One electron on the bare nuclei of C₂H₄Si (SMILES C#C[SiH3])

The 7 nuclei of C₂H₄Si are fixed by this idealized Z-matrix, in bohr and degrees:
C1
C2 C1 2.25
Si3 C2 3.55 C1 180
H4 C1 2 C2 180
H5 Si3 2.8 C2 110
H6 Si3 2.8 C2 110 H5 120
H7 Si3 2.8 C2 110 H5 −120
One nonrelativistic electron in ℝ³ has H = −½Δ − Σ Zᵢ/rᵢ in atomic units. We enclose the deepest levels of this ion, C₂H₄Si²⁹⁺.

Bounds are rounded outwards (lower ones down, upper ones up). Percentages come from the printed numbers.

Near a nucleus Z, the other 6 attract by Φ + U₁ + U₂ + …, where the multipole Uₗ has the angular mean square (Mₗrˡ)²/(2l+1), so M₁ is the field. Its 1s level should be near e = −Z²/2 − Φ. Distances are shown rounded, but all sums use them unrounded.
Si3: Φ = 6/5.8 + 6/3.55 + 1/7.8 + 3×1/2.8 ≈ 3.924, so e ≈ −101.924. The fields, 0.48 from C2, 0.18 from C1, 0.13 from H5, 0.13 from H6 and 2 more, combine to M₁ = 0.540; M₂ = 0.123 and M₃ = 0.071.

Cutting space into disjoint balls and their exterior, with Neumann conditions, lowers every level. For a nucleus alone in a ball of radius d, the slopes of hydrogen's regular s and p solutions at Zd give floors, in units of Z²: Si (d = 1) has its first two levels above −0.501×196 and −0.127×196; C (d = 0.8) has no level under −0.509×36; H (d = 0.6) has no level under −2.557. In Si3's ball the others attract by at most Σ Z/(distance − 1) ≈ 6/4.8 + 6/2.55 + 1/6.8 + 3×1/1.8, which rounds up to 5.5. The exterior's potential is harmonic, so it is lowest on some ball's surface. For each ball, here are that attraction, the floors under its first two levels, and the floor under the potential on its surface.
ball | others | first | second | surface
C1 | 8.3 | −26.7 | – | −15.8
C2 | 10.2 | −28.6 | – | −17.7
Si3 | 5.5 | −103.7 | −30.4 | −19.5
H5 (the worst H) | 9.2 | −11.8 | – | −10.9
So at most one level lies under ρ = −30.4, set by Si3's second level, and the ground energy is at least −103.7, against −450 for the united atom. The balls tried give no ρ a full hartree above the 1s levels of C, so those aren't enclosed.

With that count, Temple's lower bound lies about σ²/(−30.4 − e) under the energy of a trial function with variance σ². A plain 1s has σ² ≈ M₁²/Z² + 9M₂²/2Z⁴ + 45M₃²/Z⁶. The factor 1 + Σ Uₗ(1/(lZ²) + r/((l+1)Z)), over l ≤ L, cancels those multipoles and gains about 9M₁²/4Z⁴ + 15M₂²/2Z⁶ + 525M₃²/8Z⁸.
Si3: σ² ≈ 0.540²/196 + 0.123²/8537 + 0.071²/167323 ≈ 0.0015, and with every remainder bounded it is at most 0.0015, costing 0.0015/71.5 = 2.1×10⁻⁵. Polarizing gains 1.7×10⁻⁵ + 1.5×10⁻⁸ + 2.2×10⁻¹⁰, and leaves σ² ≤ 1.9×10⁻⁶, 3.4×10⁻⁸, 2.3×10⁻⁹ for L = 1, 2, 3.

Temple's and Ritz's bounds take 80 ms of interval arithmetic. The table has the level's enclosure without polarization, its widths before rounding as L grows, and the best enclosure.
level | near | L=0 | widths at L=1, 2, 3 | best | width/Φ
1 | Si3 | [−101.924279, −101.924257] | 3×10⁻⁸, 5×10⁻¹⁰, 4×10⁻¹¹ | [−101.924274400, −101.924274399] | 3×10⁻⁸%

To more digits Si3's e is in [−101.9242574, −101.9242573], so level 1 lies between 1.69×10⁻⁵ and 1.71×10⁻⁵ below it. The balls' −103.7 was 1.7% too low.